Second-order bounds on the occupation of 3a″ in HPF⁺

HPF⁺ lies in the yz plane, with z pointing from P to F and H on the +y side. It has P–H = 1.45 Å, P–F = 1.55 Å and ∠HPF = 97°. Ĥ is the Coulomb Hamiltonian of 12 electrons (12 more are frozen) in 9 orbitals: 6a′² 7a′² 8a′² 2a″² 9a′² 10a′² of Hartree–Fock (RHF) in cc-pVDZ, and the 3 virtual combinations closest to the STO-3G space. Its rounded integrals define a finite-basis problem, not the continuum one. Energies are in Eh, with totals counted from E(RHF) = −440.408 Eh. The Fock levels are 6a′ −1.938 (87% on F), 7a′ −1.167 (48% on P), 8a′ −1.010 (80% on F), 2a″ −0.974 (92% on F), 9a′ −0.948 (51% on F), 10a′ −0.742 (67% on P), 3a″ −0.250 (92% on P), 11a′ 0.029 (73% on P) and 12a′ 0.120 (52% on P). Percentages are uncertified weights of orbitals on atoms and, below, of vectors in excitations i → a of the RHF determinant (only the largest are listed).

ψ is the lowest of 1316 ¹A′ states (in Cs), and A is the occupation of 3a″, the number of electrons in that orbital. Operators are projected on these states. Enclose ⟨A⟩ in ψ with a width quadratic in the error of the trial states φ: configuration interaction truncated by excitation rank. A sharp floor under the second level may be used. Bounds are rounded outwards. Widths are taken from the printed bounds; other table entries, intermediate steps and diagnostics use unrounded values.

As exceptions, shares of the width and ratios quoted in the text come from the printed numbers. The bound s on the sine of φ's angle to ψ is rounded up.

The one-electron matrix of A has the rounded eigenvalues 0 (×8), 1. Filling the unrounded ones from either end with 6 pairs gives A₋ = 0 ≤ A ≤ A₊ = 2. The second ¹A′ level (58% 2a″ → 3a″), rounded down, is β = 0.285. A verified Cholesky factorization of Ĥ − β plus a rank-one term proves that only ψ lies below it (this step needs the whole matrix, and is not timed below). Let E and a be the means in φ, r = (Ĥ − E)φ, σ = ‖r‖ and f = (A − a)φ. By Temple and Eckart, the sine of φ's angle to ψ is at most s = σ/√(σ² + (β − E)²).

For x ⊥ φ, subtracting [Ĥ, |x⟩⟨φ| − |φ⟩⟨x|] from A leaves ⟨A⟩ unchanged since ψ is an eigenstate (the hypervirial theorem). In φ, the mean becomes a′ = a − 2⟨r, x⟩ and the spread ρ = ‖f − Kx‖, where K is Ĥ − E projected off φ. Splitting ψ along and across φ then puts ⟨A⟩ between a′ ∓ 2sρ + s²(A∓ − a′ ∓ 2σ‖x‖), and solving Kx ≈ f removes the term linear in s.

CISDTQ has E = −0.0635 and σ = 0.01463, so s = 0.01463/√(0.01463² + 0.3485²) ≈ 0.0420. It has a = 0.05192, ‖f‖ = 0.2917 and ⟨r, f⟩ = 0. On f, K has mean 0.82476 and root mean square 0.93338, so the best multiple is x = (0.82476/0.93338²) f = 0.947 f, with ρ = 0.2917×√(1 − (0.82476/0.93338)²) ≈ 0.137. With x minimizing ρ among m vectors f, Kf, …:
m | ms | ρ | ‖x‖ | a′ | 2sρ | lower | upper
0 | – | 0.292 | 0 | 0.05192 | 0.0245 | 0.027 | 0.080
1 | 5 | 0.137 | 0.276 | 0.05192 | 0.0115 | 0.040 | 0.067
2 | 11 | 0.0932 | 0.354 | 0.05217 | 0.00782 | 0.044 | 0.064
4 | 19 | 0.0540 | 0.435 | 0.05201 | 0.00453 | 0.047 | 0.060
8 | 28 | 0.0142 | 0.502 | 0.05205 | 0.00119 | 0.0507 | 0.0567
16 | 41 | 0.000737 | 0.511 | 0.05205 | 6.18×10⁻⁵ | 0.0518 | 0.0556
32 | 63 | 1.70×10⁻⁶ | 0.511 | 0.05205 | 1.43×10⁻⁷ | 0.0519 | 0.0556

At m = 16 the bounds are 0.05205 − 6.18×10⁻⁵ − 0.00176×(0.052 + 0.015) and 0.05205 + 6.18×10⁻⁵ + 0.00176×(1.948 + 0.015). The two terms in ρ are then 3.3% of the width, against 92% at m = 0. The last x is 45% 10a′² → 3a″², 18% 2a″ → 3a″ and 11% 9a′ 10a′ → 3a″², and its largest contributions to a′ − a are 1.3×10⁻⁵ (2a″² 9a′ 10a′² → 3a″² 11a′ 12a′²), 1.2×10⁻⁵ (7a′ 2a″ 9a′ 10a′² → 3a″ 11a′² 12a′²) and 1.0×10⁻⁵ (7a′² 9a′² 10a′² → 3a″² 11a′² 12a′²).

Diagonalization gives 0.05208, from which these errors are counted. Each row uses the first m within 15% of its best width, and the last column divides its width by 0.0521, the distance from RHF's 0 to the uncertified true 0.0521 (A₋ or A₊ marks a bound no better than that):
φ | dimension | σ | s | error of a | of the last a′ | width at m = 0 | m used | lower | upper | relative width
RHF | 1 | 0.299 | 0.724 | −0.052 | −0.052 | 1.1 | 0 | A₋ | 1.1 | 21
CISD | 106 | 0.101 | 0.281 | −0.0092 | −0.0027 | 0.35 | 8 | 0.02 | 0.22 | 3.8
CISDT | 396 | 0.0626 | 0.178 | −0.0043 | −0.0010 | 0.21 | 8 | 0.042 | 0.120 | 1.5
CISDTQ | 891 | 0.0146 | 0.0420 | −0.00016 | −2.5×10⁻⁵ | 0.053 | 16 | 0.0518 | 0.0556 | 0.073
CISDTQ5 | 1216 | 0.00527 | 0.0152 | −3.5×10⁻⁵ | −4.0×10⁻⁶ | 0.019 | 16 | 0.05204 | 0.05255 | 0.0098

For RHF the commutator gains less than 15%. From CISD to CISDTQ5, s falls 18-fold, the plain width 18-fold and the corrected one 390-fold. The largest changes of occupation from RHF are 9a′ −0.025, 10a′ −0.038, 3a″ +0.052, 11a′ +0.030 and 12a′ +0.029 (uncertified).

Changing P–F from 1.55 Å, with new orbitals, CISDTQ5 gives:
P–F | RHF | range | s | m | ρ | a′ | lower | upper
1.30 Å | 0 | [0, 2] | 0.011 | 16 | 0.00048 | 0.03997 | 0.03995 | 0.04018
1.80 Å | 0 | [0, 2] | 0.032 | 32 | 1.1×10⁻⁵ | 0.0696 | 0.0694 | 0.0716
2.10 Å | 0 | [0, 2] | 0.086 | 32 | 9.5×10⁻⁵ | 0.096 | 0.094 | 0.110
2.50 Å | 0 | [0, 2] | 0.30 | 16 | 0.018 | 0.09 | 0.06 | 0.28

So ⟨A⟩ rises at each step up to 2.10 Å.